Free energy of the spin-½ anisotropic XY ferromagnet in a field on the stacked honeycomb lattice at T = 6

The infinite stacked honeycomb lattice has sites A and B in each cell (x,y,z). The bonds are A–A(0,0,1), A–B, A–B(−1,0,0), A–B(0,−1,0), B–B(0,0,1) and their translates, where a bare letter means cell 0. Each site has Pauli matrices X, Y, Z, and H is the sum of −2 XᵢXⱼ − YᵢYⱼ over bonds and −2 Zᵢ over sites. Bound f = −T ln tr e^(−H/T) per site.

Bounds are rounded outwards (lower ones down, upper ones up). Gaps and their scale Δ come from the printed numbers, and Δ is rounded up.

Cover the lattice with copies of a tile of N sites. The product of their Gibbs states gives Nf ≤ −T ln tr e^(−H_tile/T) + ⟨cut bonds⟩ (Gibbs–Bogoliubov). For a lower bound, put bonds related by H's symmetries in one class, and divide each coupling in the tile by the share of its class that the tiles keep. H is then the mean of that tiling's symmetric images, and as f is concave in H, Nf is at least the scaled tile's free energy.

The tile 1 = A, 2 = B has these levels.
even number of ↓: on ↑↑, ↓↓, [−4, −1; −1, 4] gives −√17, √17
odd number of ↓: on ↑↓, ↓↑, [0, −3; −3, 0] gives −3, 3
The trace is e^(0.687184) + e^(1/2) + e^(−1/2) + e^(−0.68718) ≈ 4.7464, and the cut bonds average zero, so f ≤ −4.6721. It lacks a class of bond, and so gives no lower bound.

The tile 1 = A(0,0,−1), 2 = B(0,0,−1), 3 = A, 4 = B, repeated by (1,0,0), (0,1,0) and (0,0,2), has these levels.
even number of ↓: −4√6, −4√3, 0 (×4), 4√3, 4√6
odd number of ↓: −6 − 2√5, −4 (×2), −6 + 2√5, 6 − 2√5, 4 (×2), 6 + 2√5
The trace is e^(1.75) + e^(1.63) + e^(1.15) + 2e^(2/3) + e^(0.25) + … ≈ 25.693, so f ≤ −4.8693. Scaling 1–2, 3–4 by 3 and 1–3, 2–4 by 2 makes the trace e^(3.80) + e^(3.57) + e^(1.43) + e^(1.34) + e^(1.19) + … ≈ 98.22, so f ≥ −6.8809.

These are the bounds from the most compact tiles found, with times that leave out that search.
N | bonds kept | f ≥ | f ≤ | time
2 | 1 of 5 | – | −4.6721 | <0.01 s
4 | 4 of 10 | −6.8809 | −4.8693 | <0.01 s
6 | 7 of 15 | −6.7022 | −4.9346 | 0.01 s
8 | 10 of 20 | −6.4359 | −4.9673 | 0.03 s
10 | 13 of 25 | −6.3752 | −4.9865 | 0.5 s

Now order the sites by z, then y, then x, then letter. Give each a shield, a few earlier sites, and let h be its bonds to earlier sites plus its field. By strong subadditivity, f is at least the mean over sites of ⟨h⟩ − T[S(site and shield) − S(shield)]. Each term alone is at least −T ln λmax(R), where R is e^(−h/T) traced over the site.
A has the earlier neighbours B(−1,0,0), B(0,−1,0), A(0,0,−1), and R has eigenvalues 2.244 (×2), 2.269 (×2), 2.396, 2.457, 3.330, 3.341. Its shield then grows by B(0,0,−1), B(1,−1,0).
B has the earlier neighbours A, B(0,0,−1), and R has eigenvalues 2.112, 2.229, 2.588, 2.705. Its shield then grows by B(1,−1,0), A(0,1,−1), A(1,0,−1).
So −3 ln(3.341 × 2.705) gives f ≥ −6.61. The Markov entropy decomposition instead minimizes that mean over density matrices that agree wherever their images under H's symmetries overlap, with shields grown to k sites. Its gap to the best tiling's f ≤ −4.9865 is given relative to Δ = 1.66, the most that the best lower bound lets f lie below −T ln 2.
k | unknown averages | f ≥ | gap/Δ | time
2 | 45 | −6.3009 | 79% | 0.1 s
3 | 93 | −6.1180 | 68% | 0.2 s
4 | 339 | −5.8886 | 54% | 0.9 s
5 | 1638 | −5.8126 | 50% | 26 s

These are some uncertified averages in the density matrices that attain those bounds, with a dash where none of them holds the sites.
average | k = 2 | k = 3 | k = 5
⟨XX⟩ on A, A(0,0,1) | 0.641 | 0.642 | 0.592
⟨YY⟩ on A, A(0,0,1) | 0.079 | 0.086 | 0.106
⟨XX⟩ on A, B | 0.641 | 0.605 | 0.602
⟨YY⟩ on A, B | 0.079 | 0.108 | 0.090
⟨Z⟩ on A | 0.189 | 0.200 | 0.209
⟨XX⟩ on B(−1,0,0), B(0,−1,0) | 0.936 | 0.645 | 0.594
⟨XX⟩ on B(−1,0,0), A(0,0,−1) | 0.937 | 0.799 | 0.584
⟨XX⟩ on A, B(1,−1,0) | – | 0.840 | 0.600
⟨XX⟩ on B(0,0,−1), B(1,−1,0) | – | 0.919 | 0.749

With translations as the only lattice symmetry, k = 3 gives −6.1736. For comparison, the high-temperature series −T ln 2 − (33/4)T⁻¹ + (385/24)T⁻³ is no bound. It is set beside the bounds on f here.
T | k = 3 ≥ | tiles ≤ | series
24 | −17.113 | −16.853 | −16.978
12 | −9.302 | −8.748 | −8.996
6 | −6.118 | −4.986 | −5.460
3 | −5.370 | −3.536 | −4.235
3/2 | −5.353 | −3.179 | −1.787